Three strictly correlated electrons in a dot of 12 squares

In the continuous plane, the density ρ is constant on unit squares, listed with their lowest corners: A (0,0) 0.1, B (1,0) 0.15, C (2,0) 0.2, D (3,0) 0.25, E (4,0) 0.35, F (0,1) 0.15, G (1,1) 0.15, H (2,1) 0.2, J (3,1) 0.3, K (4,1) 0.4, L (5,1) 0.5, M (2,2) 0.25. Pairs at distance d repel with w = 1/d. V is the least mean repulsion of any plan, a joint distribution of the 3 positions with density ρ.

Bounds on V are rounded outwards (lower ones down, upper ones up). Gaps come from the printed numbers.

With ∫rρ = (10.25, 3.7) and ∫r²ρ = 48.000, the mean d² of a pair is at most (48.000 − 118.753/3) ≈ 8.416, which would need a fixed centre of mass. As w is falling and convex in d², V ≥ 1.034.

A plan on cell centres becomes a continuous one, with the same distances, when all particles slide together across their cells. This one gives V ≤ 1.334:
probability | cells | d² | repulsion, rounded
0.05 | AEJ | 16, 10, 2 | 0.250 + 0.316 + 0.707 = 1.273
0.05 | AJL | 10, 26, 4 | 0.316 + 0.196 + 0.500 = 1.012
0.15 | BJL | 5, 17, 4 | 0.447 + 0.243 + 0.500 = 1.190
0.2 | CKM | 5, 4, 5 | 0.447 + 0.500 + 0.447 = 1.394
0.1 | DFK | 10, 2, 16 | 0.316 + 0.707 + 0.250 = 1.273
0.1 | DGK | 5, 2, 9 | 0.447 + 0.707 + 0.333 = 1.487
0.05 | DLM | 5, 5, 10 | 0.447 + 0.447 + 0.316 = 1.210
0.05 | EFJ | 17, 2, 9 | 0.243 + 0.707 + 0.333 = 1.283
0.05 | EGL | 10, 2, 16 | 0.316 + 0.707 + 0.250 = 1.273
0.2 | EHL | 5, 2, 9 | 0.447 + 0.707 + 0.333 = 1.487

For a lower bound, take any plan and round each coordinate up or down at random, independently and without bias, to a mesh of spacing h. That adds a variance of h²/6 on average, so if w″ ≤ κ the repulsion rises by at most κh²/6 for each pair and axis, or κh² in all. Lowering 1/d to (3c² − d²)/(2c³) for d < c makes κ = 2/c³. Whatever the plan, each cell's weight goes equally to its corners, giving node occupations m. So for any potential u on the nodes, the rounded plan costs at least the mesh bound, Σmu + min(repulsion − Σu), minimized over all their configurations. For h = 1 and c = 2.5, with an optimal u rounded:
y = 0, x = 0, 1, 2, 3, 4, 5: m = 0.025, 0.0625, 0.0875, 0.1125, 0.15, 0.0875; u = 0, 0.123, 0.272, 0.378, 0.378, 0.287
y = 1, x = 0, 1, 2, 3, 4, 5, 6: m = 0.0625, 0.1375, 0.175, 0.2375, 0.325, 0.3125, 0.125; u = 0.017, 0.174, 0.376, 0.486, 0.501, 0.396, 0.208
y = 2, x = 0, 1, 2, 3, 4, 5, 6: m = 0.0375, 0.075, 0.15, 0.1875, 0.175, 0.225, 0.125; u = 0.002, 0.149, 0.319, 0.437, 0.452, 0.349, 0.179
y = 3, x = 2, 3: m = 0.0625, 0.0625; u = 0.178, 0.237
Rounded down, Σmu is 1.0215 and the minimum is 0.0800, with particles at (1, 0), (5, 1) and (3, 2).

Finer meshes, with upper bounds from sliding plans across cells of side h (the best of which stands for V in gap/V), give
h | nodes | c | mesh bound | κh², rounded up | V ≥ | V ≤ | gap/V | time
1 | 22 | 2.5 | 1.101 | 0.128 | 0.973 | 1.334 | 29% | 0.02 s
1/2 | 67 | 2.1 | 1.181 | 0.054 | 1.127 | 1.245 | 9.6% | 0.06 s
1/3 | 136 | 2 | 1.198 | 0.028 | 1.170 | 1.232 | 5.1% | 0.3 s
1/4 | 229 | 2 | 1.200 | 0.016 | 1.184 | 1.227 | 3.5% | 0.9 s
1/6 | 487 | 1.9 | 1.2099 | 0.0081 | 1.2018 | 1.2240 | 1.8% | 12 s

Averages over the finest plan (uncertified):
one electron in | the others' centre | nearest neighbour
A, around (0.5, 0.5) | (4.0, 1.2) | 2.9
B, around (1.5, 0.5) | (4.3, 1.3) | 2.5
C, around (2.5, 0.5) | (3.9, 1.7) | 2.1
D, around (3.5, 0.5) | (3.4, 1.8) | 2.0
E, around (4.5, 0.5) | (3.0, 1.4) | 1.9
F, around (0.5, 1.5) | (4.1, 1.2) | 2.8
G, around (1.5, 1.5) | (4.5, 1.2) | 2.5
H, around (2.5, 1.5) | (4.2, 1.1) | 2.1
J, around (3.5, 1.5) | (3.1, 0.9) | 1.9
K, around (4.5, 1.5) | (2.8, 1.1) | 1.9
L, around (5.5, 1.5) | (2.7, 1.2) | 2.0
M, around (2.5, 2.5) | (3.8, 0.8) | 2.3